The Neumann gap of an octomino

· A · · · ·
· B C D E F
G H · · · ·

With ∂ψ/∂n = 0 on the boundary of these 8 unit squares, the continuum −∇² has λ₁ = 0. Bound λ₂. How good are the upper bounds from its area and moments?

Bounds are rounded outwards (lower ones down, upper ones up). Widths and ratios come from the printed bounds.

Let m be the mean of ψ on a square. Over adjacent pairs, Σ(m − m′)² ≤ ∫|∇ψ|², and the variance within the squares is at most ∫|∇ψ|²/π². Adding the variances between and within them gives 1/λ₂ ≤ 1/a + 1/π², where a is the gap of the squares' graph Laplacian.

The graph is a tree. Join every pair of squares by its path. By Cauchy–Schwarz, 8/a is at most the largest total length of the paths through one link.

link | smaller side | sizes | each side's summed distances to it | total length
BC | ABGH | 4, 4 | 4, 6 | 4×4 + 4×4 + 4×6 = 56
CD | DEF | 3, 5 | 3, 8 | 3×5 + 5×3 + 3×8 = 54
DE | EF | 2, 6 | 1, 13 | 2×6 + 6×1 + 2×13 = 44
BH | GH | 2, 6 | 1, 11 | 2×6 + 6×1 + 2×11 = 40
EF | F | 1, 7 | 0, 19 | 7 + 19 = 26
GH | G | 1, 7 | 0, 17 | 7 + 17 = 24
AB | A | 1, 7 | 0, 13 | 7 + 13 = 20

So a ≥ 1/7 and λ₂ ≥ 0.140. The Laplacian has the diagonal (1, 3, 2, 2, 2, 1, 1, 2). With 0.186 taken off it, the pivots are 0.814, 1.59, 1.18, 0.969, 0.782, −0.465, 0.814, 0.0030. Only F's is negative, so a > 0.186 and λ₂ ≥ 0.182. From above, try a bilinear ψ with these corner values:

  ·  −9 −10   ·   ·   ·   ·
  · −10  −7   3  13  20  22
−14 −12  −8   3  13  20  22
−14 −13 −12   ·   ·   ·   ·

Summed from A to H, ∫|∇ψ|² = (28 + 88 + 664 + 600 + 294 + 24 + 16 + 84)/6 = 899/3, ∫ψ² = (2926 + 3124 + 514 + 2604 + 9948 + 15888 + 6328 + 4596)/36 = 11482/9 and ∫ψ = 1/2. Without its mean, ψ gives λ₂ ≤ 0.235. On triangles of diameter h, Crouzeix–Raviart elements with Liu's correction, and conforming linear ones, give these lower and upper bounds:

h | edges | lower | upper | width/upper | time
1 | 57 | 0.203 | 0.235 | 14% | 10 ms
1/2 | 210 | 0.212 | 0.225 | 5.8% | 20 ms
1/4 | 804 | 0.2156 | 0.2204 | 2.2% | 30 ms
1/8 | 3144 | 0.2169 | 0.2189 | 0.91% | 0.2 s (also bounding λ₃ to λ₆)

From the picture's lower left corner, the centroid is (21/8, 11/8), the variances of x and y are 517/192 and 85/192, and their covariance is 17/64. So x, less its mean, gives λ₂ ≤ 0.372, which is 1.7 times the table's 0.2189. The disc of equal area (Szegő–Weinberger) gives 1.8412²π/8 ≤ 1.34, or 6.1 times.